Weighted Anderson clusters for the spin-1 Heisenberg zigzag ladder with unequal legs

Each cell n ∈ ℤ has spins aₙ and bₙ of length 1 (ħ = 1), and

H = Σₙ [−aₙ·bₙ − bₙ·aₙ₊₁ + 0.5 aₙ·aₙ₊₁ + 2 bₙ·bₙ₊₁].

Bound the ground-state energy per cell, e, by sharing each coupling among its copies in a finite cluster, equally and then optimally.

Gaps come from the printed, rounded bounds.

If the translates of K add up to H, then e is at least K's lowest level. All bounds are verified and rounded outwards. On the consecutive sites a₁, b₁, a₂, b₂ (written a₁…b₂), equal shares give

K = −(1/2) (a₁·b₁ + a₂·b₂) − b₁·a₂ + (1/2) a₁·a₂ + 2 b₁·b₂.

For total spin 0, with a₁ + b₁ of length 0, 1 or 2, the matrix is [[2, −7√3/3, 0], [−7√3/3, 1/4, −7√15/12], [0, −7√15/12, −13/4]]. The sectors of K begin at −5 for total spin 0 (3 multiplets), −4.639 for 1 (6), −3.884 for 2 (6), −2.601 for 3 (3) and 0.5 for 4 (1). So e ≥ −5.

On b₁…b₃, equal shares give

K = −(1/2) (a₂·b₂ + a₃·b₃ + b₁·a₂ + b₂·a₃) + (1/2) a₂·a₃ + b₁·b₂ + b₂·b₃.

The lowest sectors of K begin at −3.927 for total spin 0 (6 multiplets), −4.153 for 1 (15), −3.733 for 2 (15) and −2.852 for 3 (10). So e ≥ −4.153.

The lowest multiplet has ⟨a₂·b₂⟩ = −0.03 and ⟨a₃·b₃⟩ = 0.31; ⟨b₁·a₂⟩ = 0.31 and ⟨b₂·a₃⟩ = −0.03. To first order, moving part of a negative coupling to a copy with a lower mean raises the level. Optimizing and rounding gives

K = −0.75 a₂·b₂ − 0.25 a₃·b₃ − 0.25 b₁·a₂ − 0.75 b₂·a₃ + 0.5 a₂·a₃ + b₁·b₂ + b₂·b₃.

The lowest sectors of K begin at −4.015 for total spin 0, −4.0343 for 1, −3.566 for 2 and −2.787 for 3. So e ≥ −4.035. This cluster's −4.031 in the table below uses the shares before rounding.

Matrix-product states of bond dimension χ give e ≤ −3.244 (χ = 2), −3.440 (χ = 4), −3.514 (χ = 8), −3.603 (χ = 16), −3.620 (χ = 32) and −3.624 (χ = 48). For 7 of the 12 clusters tried, picked by their results, the table has the lower bound with equal shares, that level's total spin, and the bound with optimized shares. A gap is the distance to −3.624 as a fraction of |e| ≈ 3.624.

cluster | spins | states | equal shares | total spin | gap | optimized | gap | time
a₁…b₂ | 4 | 81 | −5 | 0 | 38% | −5 | 38% | 0.02 s
b₁…b₃ | 5 | 243 | −4.153 | 1 | 15% | −4.031 | 11% | 0.05 s
a₁…b₃ | 6 | 729 | −3.968 | 2 | 9.5% | −3.884 | 7.2% | 0.1 s
b₁…b₄ | 7 | 2187 | −3.930 | 1 | 8.4% | −3.814 | 5.2% | 0.2 s
a₁…b₄ | 8 | 6561 | −3.946 | 0 | 8.9% | −3.807 | 5.0% | 1 s
a₁…a₅ | 9 | 19683 | −4.029 | 0 | 11% | −3.790 | 4.6% | 4 s
b₁…b₅ | 9 | 19683 | −3.852 | 0 | 6.3% | −3.761 | 3.8% | 11 s

So −3.761 ≤ e ≤ −3.624. The lower bound comes from the row b₁…b₅, whose shares are listed below. Optimized, b₁…b₄ already beats the −3.852 of nine spins with equal shares. On b₁…b₄ optimizing gains 0.116. With the rest kept equal, reweighting aₙ·bₙ and bₙ·aₙ₊₁ alone recovers 34% of the unrounded gain; aₙ·aₙ₊₁ alone, under 0.1%; bₙ·bₙ₊₁ alone, 51% (separate gains need not add up).

On b₁…b₅, the rounded shares below, listed from left to right, prove e ≥ −3.761. At the optimum, some state of the lowest level gives all copies of a term one mean. The means are uncertified.

term | copies' means at equal shares | new shares | common mean at the optimum | trial state
aₙ·bₙ | −0.05, 0.08, 0.27, 0.49 | −0.12, −0.49, −0.33, −0.06 | 0.156 | 0.118
bₙ·aₙ₊₁ | 0.49, 0.27, 0.08, −0.05 | −0.06, −0.33, −0.49, −0.12 | 0.156 | 0.118
aₙ·aₙ₊₁ | −1.53, −1.23, −1.53 | 0.12, 0.26, 0.12 | −1.381 | −1.347
bₙ·bₙ₊₁ | −1.42, −1.32, −1.32, −1.42 | 0.29, 0.71, 0.71, 0.29 | −1.379 | −1.358

Periodic rings have the uncertified energies per cell −3.0315 for 3 cells (above [−3.761, −3.624]), −3.7900 for 4 (below) and −3.5467 for 5 (above).

With coupling J on bₙ·bₙ₊₁, the cluster b₁…b₃ has these rounded best shares. The upper bounds use χ ≤ 16.

J | equal-share bound | shares of aₙ·bₙ | bₙ·aₙ₊₁ | bₙ·bₙ₊₁ | e ≥ | e ≤
0.5 | −2.159 | −0.75, −0.25 | −0.25, −0.75 | 0.25, 0.25 | −1.958 | −1.690
1 | −2.720 | −0.75, −0.25 | −0.25, −0.75 | 0.5, 0.5 | −2.614 | −2.276
3 | −5.619 | −0.75, −0.25 | −0.25, −0.75 | 1.5, 1.5 | −5.527 | −4.967
4 | −7.097 | −0.75, −0.25 | −0.25, −0.75 | 2, 2 | −7.023 | −6.349